Three neutrons in the 0i13/2 shell with a delta force: bounds on the lowest I = 13/2 level

Three neutrons occupy one j = 13/2 orbit, a finite basis of 14 states, as in the simplest model of ¹⁸⁵Pb on a ¹⁸²Pb core. In MeV,
H = −2 n₀ − 0.49 n₂ − 0.27 n₄ − 0.17 n₆ − 0.12 n₈ − 0.08 n₁₀ − 0.05 n₁₂,
where n_J counts the pairs of angular momentum J = 0, 2, …, 12. The pair energies are those of an attractive contact force, scaled and rounded. Bound E, the lowest of the two levels with total spin I = 13/2.

Bounds are rounded outwards (lower ones down, upper ones up), and the certificate's collected terms down. Gaps and percentages come from the printed numbers.

⟨H⟩ depends only on the mean n_J ≥ 0, so minimizing it under any conditions that every state obeys bounds E from below. There are 3·2/2 = 3 pairs, so E ≥ 3·(−2) = −6. Written as a sum over pairs, I² fixes X = 6 n₂ + 20 n₄ + 42 n₆ + 72 n₈ + 110 n₁₀ + 156 n₁₂ at I(I + 1) + 3·1·j(j + 1) = 195/4 + 585/4 = 195. These sum rules give −3.563, at n₀ = 7/4 and n₁₂ = 5/4.

The square of the rank-k multipole operator (k = 2, …, 13) can't be negative. Recoupled into pairs, it is G_k = 3 + 2 Σ R_k(J) n_J ≥ 0, with R_k(J) = −14{13/2 13/2 J; 13/2 13/2 k} (a 6j symbol). With v particles unpaired (the seniority), the quasi-spin Casimir gives n₀ = (3 − v)(13 − v)/28. The levels divide into 1 with v = 1 and 1 with v = 3, so n₀ ≤ 6/7.

Of these 13 inequalities the minimum violates seven. Each step imposes the violated one that raises the bound most. Only the closest runners-up are named, and bounds come from the unrounded minima.
1. Imposing n₀ ≤ 6/7 gives E ≥ −2.230, at n₀ = 6/7, n₂ = 13/14 and n₁₂ = 17/14. In its place, G₃ (which was −1.4) would give −2.912, G₁₃ (which was −0.50) would give −3.105 and G₅ (which was −1.5) would give −3.110.
2. G₃ = 3 − (48620 n₀ + 31603 n₂ + 2105 n₄ − 19994 n₆ − 16654 n₈ + 10725 n₁₀ + 17303 n₁₂)/24310 is −11/14 there. Imposing G₃ ≥ 0 gives E ≥ −2.150, at n₀ = 6/7, n₂ ≈ 0.674, n₈ ≈ 0.455 and n₁₂ ≈ 1.01. In its place, G₅ (which was −0.079) would give −2.224.
3. G₅ = 3 − (184756 n₀ + 39083 n₂ − 81415 n₄ − 2886 n₆ + 64614 n₈ − 60159 n₁₀ + 73931 n₁₂)/92378 is −0.13 there. Imposing G₅ ≥ 0 gives E ≥ −2.148, at n₀ = 6/7, n₂ ≈ 0.651, n₆ ≈ 0.192, n₈ ≈ 0.234 and n₁₂ ≈ 1.06.
Now all 13 hold. For a certificate, subtract the conditions with rounded multipliers, collect terms, and give all 3 pairs the lowest coefficient:
H ≥ H − 1.394 (6/7 − n₀) − 0.1033 G₃ − 0.01778 G₅ − 0.002573 (X − 195)
≥ −1.0564 − 0.3639 n₀ − 0.3637 n₂ − 0.3282 n₄ − 0.3636 n₆ − 0.3636 n₈ − 0.3291 n₁₀ − 0.3637 n₁₂
≥ −1.0564 − 3·0.3639 ≥ −2.149. The unrounded certificate, which isn't printed, proves the stronger −2.148.
Leaving out one group at a time, the linear program falls to −2.756 without seniority and to −2.230 without the odd-rank G_k, and can spare the even-rank G_k.

Trial states in this sector bound E from above. One of greatest G₂, with n_J ≈ 0.57, 0.0009, 0.99, 0.40, 0.03, 0.01, 0.99, gives E ≤ −1.538. The best I = 13/2 vector in 14 determinants (6 ms), with n_J ≈ 0.86, 0.12, 0.22, 0.31, 0.40, 0.50, 0.60, gives E ≤ −2.001. (The state of seniority 1 does as well, to three decimals.) The best vector's excess of 0.148 MeV over −2.149 comes from the certificate's terms (multiplier times value in the unrounded state), led by 0.1033·1.00 for G₃ (70%), 0.01778·1.00 for G₅ (12%), 0.0348·0.497 for n₁₀ (12%) and 0.0357·0.216 for n₄ (5%). The other 1% is rounding and smaller terms.

For O of the form a†a†a† (T1) or a†a†a (T2), the three-body terms of O†O + OO† ≥ 0 cancel, which leaves 34 matrix conditions on the n_J, of size ≤ 7. Step 3 violates ten, above all T2 at rank 7/2. That one implies −71 n₀ − 7 n₂ + 181 n₄ + 94 n₆ + 11 n₈ + 150 n₁₀ − 21 n₁₂ ≥ 0, where step 3 has −67, and this cut alone gives −2.125. With all 34, a minimum (uncertified) has n_J ≈ 0.86, 0.44, 0.20, 0.21, 0.12, 0.25, 0.92.
conditions | E ≥ | gap | time
sum rules | −3.563 | 102% | <1 ms
linear program | −2.148 | 9.6% | 1 ms
+ T1 | −2.148 | 9.6% | 20 ms
+ T2 | −2.101 | 6.5% | 50 ms
Gaps to the upper bound are shares of the 1.537 MeV of binding below −0.464, the mean energy of all states. So −2.101 ≤ E ≤ −2.001 MeV, with the lower bound from the T2 row, whose own certificate isn't printed.

Adding ⟨H⟩ ≤ −2 and extremizing each n_J encloses its mean in the true lowest state.
J | linear program | + T1, T2
0 | 0.75 to 0.86 | 0.78 to 0.86
2 | 0.00 to 0.81 | 0.00 to 0.60
4 | 0.00 to 1.06 | 0.00 to 0.99
6 | 0.00 to 1.08 | 0.00 to 0.95
8 | 0.00 to 1.21 | 0.00 to 1.04
10 | 0.00 to 1.76 | 0.00 to 1.55
12 | 0.00 to 1.16 | 0.00 to 1.13
An average state has n₀ = 3/91, so the lowest one has at least 23.6 times as many J = 0 pairs.